A Peierls distortion of the Hubbard model on the two-leg ladder at n = 3/4

Spin-½ electrons move on an infinite one-dimensional lattice with sites A, B, C and D in each cell. Each cell's bonds, with the far end's cell offset in brackets, are of two types:
  α (legs): A–C, B–D, C–A(1), D–B(1), with t = 1
  β (rungs): A–B, C–D, with t = 0.7
Each site has three bonds.

  H = −Σ_bonds t T_ij + Σ_sites U d_i,

with T_ij = Σ_σ (c†_iσ c_jσ + h.c.), n_i = n_i↑ + n_i↓ and d_i = n_i↑ n_i↓. Here U = 12. There are n = 3/4 electrons per site, or 3 per cell, and e is the ground-state energy per site. A static distortion multiplies t by 1 + u on A–C and D–B(1), and by 1 − u on B–D and C–A(1), at an elastic cost Ku² per site, with |u| ≤ 1. For which K does the minimum of Φ = e(u) + Ku² provably lie at u ≠ 0, and where?

Bounds on e, Φ and |u| are rounded outwards (lower ones down, upper ones up), and the limits on K down. Gaps come from the printed numbers.

Lower bounds come from Anderson's argument. In a symmetry-averaged state equivalent terms have equal means, so one cell of H − μ Σ n_i has the same mean as any cluster operator h with the same total coefficient for each type of term. That mean is at least the lowest level of h over all particle numbers. All sites are equivalent. At u ≠ 0 only the symmetries that keep the distortion count, so some types split. The coefficients are optimized on the sites A0 C0 D0 A1, and then on A0 C0 D0 A1 B1 C1 D1 B2, there with T_ij and S_i·S_j allowed on further pairs (S_i the spin at i), in 8 s a point. Sites are named by position, so B1 is site B of cell 1. Upper bounds are from matrix-product states of bond dimension up to 56. The gap between the two is given relative to the energy 0.656 that the undistorted trial state gains over uncorrelated sites, filled at random so as to minimize just the on-site terms. These have energy 0.

At u = 0, with sites numbered from 1 as listed, the coefficients on four sites, at μ = 1.24, round to
  h = −4(T_12 + T_24)/2 − 1.4 T_23 + 17.22(d_1 + d_4)/2 + 27.51 d_2 + 3.27 d_3 − 1.76(n_1 + n_4)/2 − 3.06 n_2 − 0.14 n_3.
With 0, 1, 2, … electrons the lowest levels are about 0.00, −5.27, −7.23, −7.306, −6.83, −3.49, 3.76, 13.08, 38.08. The proved minimum gives e ≥ [−7.3056 + 1.24 × 3]/4 ≥ −0.897.

At u = 0.5, the coefficients on four sites, at μ = 1.2, round to
  h = −3 T_12 − T_24 − 1.4 T_23 + 16.91 d_1 + 27.07 d_2 + 3.08 d_3 + 0.94 d_4 − 1.59 n_1 − 2.68 n_2 − 0.48 n_3 − 0.05 n_4.
The levels are about 0.00, −5.53, −7.33, −7.407, −7.05, −5.94, −3.03, 12.99, 38.40. The proved minimum gives e ≥ [−7.4073 + 1.2 × 3]/4 ≥ −0.952.

The table's other lower bounds, including all those on 8 sites, come from separate certificates that are not shown. Unless stated otherwise, what follows uses the better lower bound in each row.
u | lower bound, 4 sites | lower bound, 8 sites | upper bound | gap
0 | −0.897 | −0.735 | −0.656 | 12%
0.1 | −0.900 | −0.736 | – | –
0.2 | −0.910 | −0.738 | −0.666 | 11%
0.3 | −0.922 | −0.744 | −0.679 | 9.9%
0.4 | −0.936 | −0.753 | −0.697 | 8.5%
0.5 | −0.952 | −0.767 | −0.723 | 6.7%
0.6 | −0.971 | −0.789 | −0.757 | 4.9%
0.8 | −1.020 | −0.857 | −0.840 | 2.6%
1 | −1.094 | −0.969 | – | –

The lattice distorts if some trial state has Φ below the lower bound at u = 0:
  u = 0.2: −0.666 is too high
  u = 0.3: −0.679 is too high
  u = 0.4: −0.697 is too high
  u = 0.5: −0.723 is too high
  u = 0.6: (−0.735 + 0.757)/0.6² proves it for K < 0.061
  u = 0.8: (−0.735 + 0.840)/0.8² proves it for K < 0.164
So u ≠ 0 for every K < 0.164. The bound from four sites would prove nothing. If the trial energy at u = 0 were exact, the limit would be 0.287.

A symmetry reverses u, and e is concave in u since H is linear in it. So between grid points e lies above the chords of the lower bounds. At K = 0.13 the best trial state has Φ ≤ −0.840 + 0.13 × 0.8² ≤ −0.756.
range of u | slope of the chord | Φ is at least | verdict
0 to 0.1 | −0.01 | −0.736 | excluded
0.1 to 0.2 | −0.02 | −0.735 | excluded
0.2 to 0.3 | −0.06 | −0.733 | excluded
0.3 to 0.4 | −0.09 | −0.733 | excluded
0.4 to 0.5 | −0.14 | −0.735 | excluded
0.5 to 0.6 | −0.22 | −0.743 | excluded
0.6 to 0.8 | −0.34 | −0.774 | possible
0.8 to 1 | −0.56 | −0.839 | possible
Solving for the crossings, and rounding outwards, leaves 0.67 ≤ |u| ≤ 1.

At K = 0.09, u = 0.8 gives Φ ≤ −0.782, which leaves 0.71 ≤ |u| ≤ 1. At K = 0.3, u = 0 gives Φ ≤ −0.656, which leaves every u. At K = 0.8, u = 0 gives Φ ≤ −0.656, which leaves |u| ≤ 0.34.